Handy–Bessis bounds for the potential 1/r − 2r + 0.5r² + 0.5r³ (three dimensions, ℓ = 1)

A particle in three dimensions has H = p² + V(r), with V = 1/r − 2r + 0.5r² + 0.5r³ and ħ = 2m = 1. Its angular momentum is ℓ = 1. Bound the lowest level of this sector, E₀.

Bounds, including derived ones, are rounded outwards (lower ones down, upper ones up). Widths and widening factors come from the printed numbers.

The reduced radial function u obeys −u″ + Uu = Eu, with U = 2r⁻² + r⁻¹ − 2r + 0.5r² + 0.5r³, and vanishes at the origin like r². The lowest state has no node, so μₜ = ∫rᵗ Gu dr, with G = r², are the moments of a positive measure. For a test function Gh, (H − E)Gh = GR with
  R = −h″ − 4r⁻¹h′ + (0.5r³ + 0.5r² − 2r + r⁻¹ − E)h.
At E = E₀, ∫GRu dr = 0. Taking h = rᵗ gives
  0.5μₜ₊₃ + 0.5μₜ₊₂ − 2μₜ₊₁ − Eμₜ + μₜ₋₁ − t(t + 3)μₜ₋₂ = 0
With μ₀ = 1, in terms of E, μ₁, μ₋₁ and μ₂,
  μ₃ = 2E + 4μ₁ − 2μ₋₁ − μ₂
  μ₄ = −2 − 2E − 4μ₁ + 2Eμ₁ + 10μ₋₁ + 5μ₂
  μ₅ = 22 + 10E + 18μ₁ − 2Eμ₁ − 18μ₋₁ − 9μ₂ + 2Eμ₂
  μ₆ = −30 − 18E + 4E² + 2μ₁ + 18Eμ₁ + 58μ₋₁ − 4Eμ₋₁ + 27μ₂ − 4Eμ₂

Their Hankel matrix must be positive, also when weighted by r⁻¹. For instance,
  μ₁μ₃ − μ₂² = 2Eμ₁ + 4μ₁² − μ₁μ₂ − 2μ₁μ₋₁ − μ₂² ≥ 0
  μ₂μ₄ − μ₃² = −4E² − 16Eμ₁ − 2μ₂ + 2Eμ₂ + 8Eμ₋₁ − 16μ₁² + 4μ₁μ₂ + 2Eμ₁μ₂ + 16μ₁μ₋₁ + 4μ₂² + 6μ₂μ₋₁ − 4μ₋₁² ≥ 0
Where that fails, some h has R > 0, which the integral above forbids at E₀. At E = 2.6,
  h = r³ + 10r² − 80r + 130
  h′ = 3r² + 20r − 80
  h″ = 6r + 20
  R = 0.5r⁶ + 5.5r⁵ − 37r⁴ + 2.4r³ + 200r² − 60r − 518 + 450r⁻¹
R is positive for r > 0, with minimum 8.2 at r ≈ 2.74. As h > 0 too, the local energy E + R/h exceeds E, and E₀ > 2.6 (Barta).
At E = 4.6,
  h = r⁵ + 2000r⁴ − 17000r³ + 45500r² − 29000r − 24700
  h′ = 5r⁴ + 8000r³ − 51000r² + 91000r − 29000
  h″ = 20r³ + 24000r² − 102000r + 91000
  R = 0.5r⁸ + 1000.5r⁷ − 7502r⁶ + 10245.4r⁵ + 33051r⁴ − 37690r³ − 236650r² + 534300r − 370380 + 91300r⁻¹
R is positive for r > 0, with minimum 420 at r ≈ 3.28. Here h changes sign at r ≈ 2.55. Kept only where h < 0, so that hR < 0, the test function is a trial state of energy below E, so E₀ < 4.6.
The table has the best bounds found as more moments are used, each with an exactly checked h. Diagonalization guides the search for E. The interval's width is relative to the first excitation energy in this sector, E₁ − E₀ ≈ 5.04.

moments up to | matrix size | E₀ | width | seconds
r⁴ | 3 | ≥ −0.1 | — | 0.03
r⁶ | 4 | ≥ 2.9 | — | 0.03
r⁸ | 5 | [3.33, 4.4] | 0.21 | 0.04
r¹⁰ | 6 | [3.53, 3.76] | 0.046 | 0.05
r¹² | 7 | [3.683, 3.75] | 0.013 | 0.06
r¹⁴ | 8 | [3.684, 3.6964] | 0.0025 | 0.07
r¹⁶ | 9 | [3.6927, 3.6947] | 4.0×10⁻⁴ | 0.09
r²⁰ | 11 | [3.693299, 3.693358] | 1.2×10⁻⁵ | 0.1
r²⁴ | 13 | [3.6933386, 3.69334102] | 4.8×10⁻⁷ | 0.2
r²⁸ | 15 | [3.69334055, 3.69334062] | 1.4×10⁻⁸ | 0.3

With moments up to r¹⁰: leaving out the matrix weighted by r⁻¹ widens the interval to [3.48, 3.76], by a factor of 1.2. Any positive factor may multiply both the measure and the test function, which changes the recursion. With moments up to r¹⁰, and factors scaled to the diagonalized state's size:

factor | E₀ | width
exp(−0.7r) | [3.651, 3.86] | 0.041
exp(−2r) | [3.59, 3.716] | 0.025
exp(−4r) | [3.55, 3.744] | 0.038
exp(−0.2r²) | [3.683, 3.740] | 0.011
exp(−0.5r²) | [3.6889, 3.6940] | 0.0010
exp(−1.3r²) | [−77.7, 3.92] | 16

With the factor exp(−0.5r²),
  R = −h″ + (2r − 4r⁻¹)h′ + (0.5r³ − 0.5r² − 2r + 5 + r⁻¹ − E)h
  0.5μₜ₊₃ − 0.5μₜ₊₂ − 2μₜ₊₁ + [(2t + 5) − E]μₜ + μₜ₋₁ − t(t + 3)μₜ₋₂ = 0
At E = 3.686,
  h = r⁵ − 5.3r⁴ + 2.5r³ + 7r² + 14.7r + 62.3
  h′ = 5r⁴ − 21.2r³ + 7.5r² + 14r + 14.7
  h″ = 20r³ − 63.6r² + 15r + 14
  R = 0.5r⁸ − 3.15r⁷ + 1.9r⁶ + 24.164r⁵ − 49.5142r⁴ − 17.215r³ + 127.548r² − 113.8842r + 26.5622 + 3.5r⁻¹
R is positive for r > 0, with minimum 0.054 at r ≈ 1.77. Also h > 0, so E₀ > 3.686.
At E = 3.77,
  h = r³ − r² − 4.7r − 9
  h′ = 3r² − 2r − 4.7
  h″ = 6r − 2
  R = 0.5r⁶ − r⁵ − 3.85r⁴ + 7.08r³ + 9.67r² − 16.181r − 5.77 + 9.8r⁻¹
R is positive for r > 0, with minimum 0.10 at r ≈ 1.11. Here h changes sign at r ≈ 3.27, so E₀ < 3.77.

moments up to | E₀ with this factor | width | seconds
r⁴ | ≥ 3.28 | — | 0.02
r⁶ | [3.31, 3.75] | 0.087 | 0.03
r⁸ | [3.6884, 3.741] | 0.010 | 0.04
r¹⁰ | [3.6889, 3.6940] | 0.0010 | 0.05
r¹² | [3.69324, 3.69369] | 8.9×10⁻⁵ | 0.06
r¹⁴ | [3.693316, 3.693354] | 7.5×10⁻⁶ | 0.07
r¹⁶ | [3.6933389, 3.6933420] | 6.2×10⁻⁷ | 0.09
r²⁰ | [3.69334057, 3.69334060] | 6.0×10⁻⁹ | 0.2

Perturbation theory about the Coulomb potential −8/r, whose lowest state is r² exp(−2r), multiplies that state by 1 + h₁ + h₂ + …, with
  h₁ = (864r − 3r² − 44r³ − 12r⁴)/384
  h₂ = (23906610r² − 1128120r³ − 2496375r⁴ − 508368r⁵ + 124040r⁶ + 42720r⁷ + 5040r⁸)/10321920
Its partial sums, of the terms as rounded, compare with the best bounds on E₀ as follows.

order | energy term | sum | (sum − nearer bound)/(E₁ − E₀)
0 and 1 | 325/64 ≈ 5.08 | 5.08 | 0.28
2 | −23847/8192 ≈ −2.91 | 2.17 | −0.30
3 | ≈ 6.92 | 9.09 | 1.1
4 | ≈ −96.32 | −87.23 | −18

Let E* be the lowest level for ℓ = 2. With test functions r³ exp(−0.5r²) h,
  R = −h″ + (2r − 6r⁻¹)h′ + (0.5r³ − 0.5r² − 2r + 7 + r⁻¹ − E)h
  0.5μₜ₊₃ − 0.5μₜ₊₂ − 2μₜ₊₁ + [(2t + 7) − E]μₜ + μₜ₋₁ − t(t + 5)μₜ₋₂ = 0
  μ₃ = −14 + 2E + 4μ₁ − 2μ₋₁ + μ₂
  μ₄ = −16 + 2E − 14μ₁ + 2Eμ₁ + 10μ₋₁ + 5μ₂
  μ₅ = −44 + 10E + 2Eμ₁ + 2μ₋₁ − 13μ₂ + 2Eμ₂
At E = 5.703,
  h = r⁵ − 33.4r³ + 70r² − 19.5r + 191
  h′ = 5r⁴ − 100.2r² + 140r − 19.5
  h″ = 20r³ − 200.4r + 140
  R = 0.5r⁸ − 0.5r⁷ − 18.7r⁶ + 62.997r⁵ + 23.05r⁴ − 328.4698r³ + 280.89r² + 425.3085r − 751.773 + 308r⁻¹
R is positive for r > 0, with minimum 0.12 at r ≈ 1.84. Also h > 0, so E* > 5.703.
At E = 5.84,
  h = r³ + 10r² − 35r − 27
  h′ = 3r² + 20r − 35
  h″ = 6r + 20
  R = 0.5r⁶ + 4.5r⁵ − 24.5r⁴ − 8.84r³ + 136.1r² − 70.6r − 206.32 + 183r⁻¹
R is positive for r > 0, with minimum 0.81 at r ≈ 2.20. Here h changes sign at r ≈ 3.26, so E* < 5.84.
Moments up to r²⁰ put E* in [5.71355092, 5.71355096], and E* − E₀ in [2.02021032, 2.02021039].